Cutting a C₁₂H₁₂ hydrocarbon with one heptagon into fragments: lower bounds in the Hubbard model

The molecule is C₁₂H₁₂, with the SMILES C=CC(=C)C=C1C=CC=CC=C1. Its 12 carbons, numbered in that order, have one π orbital each, and the 12 bonds are 1–2–3–4, 5–6–…–12, 3–5 and 6–12. The Hamiltonian is H = −t Σ hᵢⱼ + U Σ nᵢ↑nᵢ↓, where hᵢⱼ = Σσ (c†ᵢσ cⱼσ + h.c.) hops along a bond. Here t = 1 and U = 6, so energies are in units of t.

We bound E₀, the lowest energy of this finite lattice model with 12 π electrons, using interacting pieces of at most seven atoms.

Bounds are rounded outwards (lower ones down, upper ones up). Gaps and percentages come from the printed numbers.

From above, the best determinant found, which breaks spin symmetry with |n↑ − n↓| up to 0.95, gives −3.591 and a Lanczos vector of spin 0 over 853,776 determinants gives E₀ ≤ −4.955, with a hopping energy of −9.07. For a lower bound, put xᵢ = nᵢ − 1 and qᵢ = xᵢ²/2. Since Σxᵢ = 0, the on-site terms equal 6Σqᵢ, and any multiple μΣxᵢ can be subtracted. If H is cut into pieces, E₀ is at least the sum of their lowest eigenvalues, each taken over all electron numbers N and spins S (Anderson's bound).

Start with the stars (an atom and its neighbours). A piece that lies inside a larger one is dropped. Each term is shared equally among those of the 10 pieces that contain it. Here μ = 0. Like pieces share a row.

piece | how many | N, S | energy ≥
−h₁₂ − (1/2)h₂₃ + 6q₁ + 3q₂ + 2q₃ | 1 | 3, 1/2 | −0.8765
−(1/2)(h₂₃ + h₃₅) − h₃₄ + 3q₂ + 2(q₃ + q₅) + 6q₄ | 1 | 4, 1 | −1.0834
−(1/2)(h₃₅ + h₅₆) + 2(q₃ + q₅) + (3/2)q₆ | 3 | 3, 1/2 | −0.6500
−(1/2)(h₅₆ + h₆₇ + h₆,₁₂) + 2(q₅ + q₇ + q₁₂) + (3/2)q₆ | 1 | 4, 1 | −0.8773
−(1/2)(h₇₈ + h₈₉) + 2(q₇ + q₈ + q₉) | 4 | 3, 1/2 | −0.6181

So E₀ ≥ −0.8765 − 1.0834 − 3×0.6500 − 0.8773 − 4×0.6181 = −7.2596. The pieces' ground states disagree: ⟨h₃₅⟩ is 0.68 in {2, 3, 4, 5} but 1.00 in {3, 5, 6} (the symmetry-averaged trial state has 0.57), and ⟨q₃⟩ is 0.025 in {1, 2, 3} but 0.106 in {2, 3, 4, 5} (the trial state has 0.073). Moving a little of a term to the piece where it contributes the higher energy raises the sum.

The next table tunes the shares, then adds a free-electron piece that spans the whole graph (its minimum is −Σ|one-electron levels|), and then lets overlapping pieces trade terms Sᵢ·Sⱼ, xᵢxⱼ and longer hops that cancel in the sum. Each entry has its own tuned μ. A linking piece is a bond that those rings miss, with its neighbours if that makes at most six.

pieces | how many | atoms in each | equal | tuned | free piece | trades | gap/hopping energy | seconds
bonds | 12 | 2 | −12.132 | −12.001 | −10.561 | −10.561 | 62% | 1.3
stars | 10 | 3–4 | −7.260 | −6.063 | −6.063 | −5.979 | 11% | 3.2
connected triples | 14 | 3 | −7.744 | −6.641 | −6.641 | −6.606 | 18% | 3.4
heptagons with linking pieces | 4 | 5–7 | −5.963 | −5.170 | −5.170 | −5.105 | 1.7% | 93
connected sets of four | 17 | 4 | −7.423 | −5.800 | −5.800 | −5.573 | 6.8% | 10
bonds with all their neighbours | 10 | 4–5 | −6.879 | −5.627 | −5.627 | −5.466 | 5.6% | 9.3

For the heptagons with linking pieces, the three steps remove 79%, 0% and 6% of the equal shares' gap.

Here is a whole certificate on the heptagons with linking pieces, with the shares from the column “tuned” rounded. Here μ = 0.07. A piece's slack is its mean in the trial state less its bound.

piece | copies | N, S | energy ≥ | slack
−h₁₂ − 0.84h₂₃ − 0.59h₃₄ − 0.37h₃₅ + 6(q₁ + q₂) + 3.91q₃ + 3.42q₄ − 0.09q₅ − 0.07x₁ − 0.06x₂ − 0.03(x₃ + x₄) | 1 | 6, 0 | −1.266 | 0.016
−0.16h₂₃ − 0.41h₃₄ − 0.4h₃₅ − 0.17h₅₆ + 2.18q₃ + 2.58q₄ + 2.27q₅ + 0.04q₆ − 0.01(x₂ + x₆) − 0.03(x₃ + x₅) − 0.04x₄ | 1 | 6, 0 | −0.501 | 0.035
−0.23h₃₅ − 0.83h₅₆ − 0.43(h₆₇ + h₆,₁₂) − 0.09q₃ + 3.82q₅ + 6.14q₆ + 0.37(q₇ + q₁₂) − 0.01(x₃ + x₇ + x₁₂) − 0.04x₅ − 0.05x₆ | 1 | 5, 1/2 | −0.786 | 0.140
−0.57(h₆₇ + h₆,₁₂) − (h₇₈ + h₈₉ + h₉,₁₀ + h₁₀,₁₁ + h₁₁,₁₂) − 0.18q₆ + 5.63(q₇ + q₁₂) + 6(q₈ + q₉ + q₁₀ + q₁₁) − 0.01x₆ − 0.06(x₇ + x₁₂) − 0.07(x₈ + x₉ + x₁₀ + x₁₁) | 1 | 6, 0 | −2.625 | 0.031

So E₀ ≥ −1.266 − 0.501 − 0.786 − 2.625 = −5.178. The slacks add up to 0.222, which is this certificate's gap up to rounding, and 63% of that lies in the piece on {3, 5, 6, 7, 12}. The best entry in the table of all the cuts gives −5.105 ≤ E₀ ≤ −4.955.